⁶⁰Cu in the p3/2–f5/2–p1/2 shell model with a Gaussian force

⁶⁰Cu is modelled as one proton and three neutrons outside an inert ⁵⁶Ni core, in the finite basis of the orbits 1p3/2, 0f5/2 and 1p1/2 at ε = 0, 0.8 and 1.1 MeV. They interact only through the force v exp(−r₁₂²/(0.8 b)²), for oscillator orbitals of length b, with v = −40, −40, 8 and 8 MeV in triplet-even, singlet-even, triplet-odd and singlet-odd states. Bound the ground-state energy E, the lowest of 394 levels.

Bounds are rounded outwards (lower ones down, upper ones up). Gaps come from the printed numbers.

Diagonal elements of the interaction V, in MeV:
p3/2–p3/2, J = 0…3: −1.52, −0.89, −0.36, −1.38
p3/2–f5/2, J = 1…4: −1.70, −0.78, −0.51, −0.74 (T = 0) and 0.20, −0.05, 0.01, −0.56 (T = 1)
p3/2–p1/2, J = 1, 2: −1.62, −1.38 (T = 0) and 0.15, −0.87 (T = 1)
f5/2–f5/2, J = 0…5: −1.25, −0.84, −0.37, −0.61, −0.13, −1.34
f5/2–p1/2, J = 2, 3: −0.42, −1.11 (T = 0) and −0.49, 0.06 (T = 1)
p1/2–p1/2, J = 0, 1: −0.69, −1.08
Between J = 0 pairs in p3/2, f5/2, p1/2, V ≈ [−1.52, −0.61, −1.18; −0.61, −1.25, −0.39; −1.18, −0.39, −0.69].

Average over all determinants of protons (p3/2)¹, neutrons (p3/2)³. Pair counts times means of the unrounded V, isospin 0 then 1, are 1.875·(−1.235) + 4.125·(−0.555) for p3/2–p3/2. With Σε = 0, this centroid gives E ≤ −4.60.

H is the sum over 6 pairs of V + (ε₁ + ε₂)/3, whose lowest eigenvalues, with their (J, T), are at least −2.450 (0, 1), −2.228 (1, 0), −1.873 (1, 0) and −1.399 (3, 0). So E ≥ 6·(−2.450) ≥ −14.70. By Yang's bound one pair state holds at most 4·22/(2·24) = 11/6 pairs, so filling the multiplets gives E ≥ (11/2)·(−2.450) + (1/2)·(−2.228) ≥ −14.59.

Minimizing ⟨H⟩ over two-body density matrices that obey necessary conditions gives a lower bound. Coupled to good angular momentum, the matrix has 63 entries, with ⟨T²⟩ ≥ 2. D, Q and G require ⟨O†O⟩ ≥ 0 for O = aa, a†a† and a†a, and T1 and T2 require ⟨O†O + OO†⟩ ≥ 0 for a†a†a† and a†a†a, in blocks labelled by the rank and isospin of O. Where a row's optimum clearly violates a block not yet imposed, one is named. The last row gives up isospin averaging, to fix exactly Z = 1 valence proton.
conditions | blocks, largest size | E ≥ | gap | violated eigenvalue | time
D | 10, 5 | −14.70 | 487% | G(1, 0): −0.66 | 20 ms
DQ | 20, 5 | −14.70 | 487% | G(1, 0): −0.66 | 40 ms
DG | 22, 8 | −9.06 | 159% | T2(3/2, 1/2): −0.050 | 70 ms
DQG | 32, 8 | −9.06 | 159% | T2(3/2, 1/2): −0.050 | 60 ms
+T1 | 45, 22 | −9.06 | 159% | T2(3/2, 1/2): −0.050 | 90 ms
+T2 | 60, 66 | −8.83 | 146% | – | 0.7 s
+sharp Z | 64, 130 | −7.28 | 56% | – | 17 s
From above, Hartree–Fock (0.1 s) gives −5.54 and diagonalization (394 states, 20 ms) gives −6.32. So −7.28 ≤ E ≤ −6.32 MeV, with the lower bound from the +sharp Z row, whose own certificate isn't printed. Gaps to that upper bound are shares of 1.72 MeV, the trial state's gain below the centroid.

In the trial state, the DQG certificate's squares make up its gap of 2.74 MeV (G 80%, D 20%). Of its 12 G blocks, these matter most. Listed, from unrounded values, are the lowest eigenvalue at the DQ optimum, the MeV lost if the block is dropped, its squares' value in the trial state, and the main transitions in its leading square.
block | eigenvalue | loss | value | transitions
(1, 0) | −0.66 | 2.7 | 1.87 | 44% f5/2→f5/2, 21% f5/2→p3/2, 15% p1/2→p3/2
(2, 0) | −0.50 | 0.18 | 0.13 | 55% f5/2→p3/2, 26% f5/2→p1/2, 9% p1/2→f5/2
(3, 0) | −0.66 | 0.074 | 0.18 | 73% f5/2→f5/2, 13% p3/2→p3/2, 12% f5/2→p3/2

The orbits' occupations (uncertified), and the number of pairs in the fullest J = 0 isotriplet, with I the total spin:
optimum | p3/2 | f5/2 | p1/2 | pairs | ⟨I²⟩
DQ | 2.62 | 0.59 | 0.78 | 6.00 | −31.2
DQG | 2.98 | 0.41 | 0.61 | 1.85 | 0.04
+T1 | 2.98 | 0.41 | 0.61 | 1.85 | 0.04
+T2 | 2.94 | 0.34 | 0.71 | 1.66 | 0.1
Hartree–Fock | 3.55 | 0.04 | 0.42 | 0.56 | 9.9
diagonalization | 3.47 | 0.12 | 0.41 | 0.84 | 6.0

With ⟨H⟩ ≤ −6.32 added, the last rung proves that the lowest state has, on average, 1.74 to 3.81 nucleons in p3/2, 0.00 to 1.55 in f5/2 and 0.02 to 1.64 in p1/2. So p3/2 holds at least 0.19 fewer than the 4 of simple filling.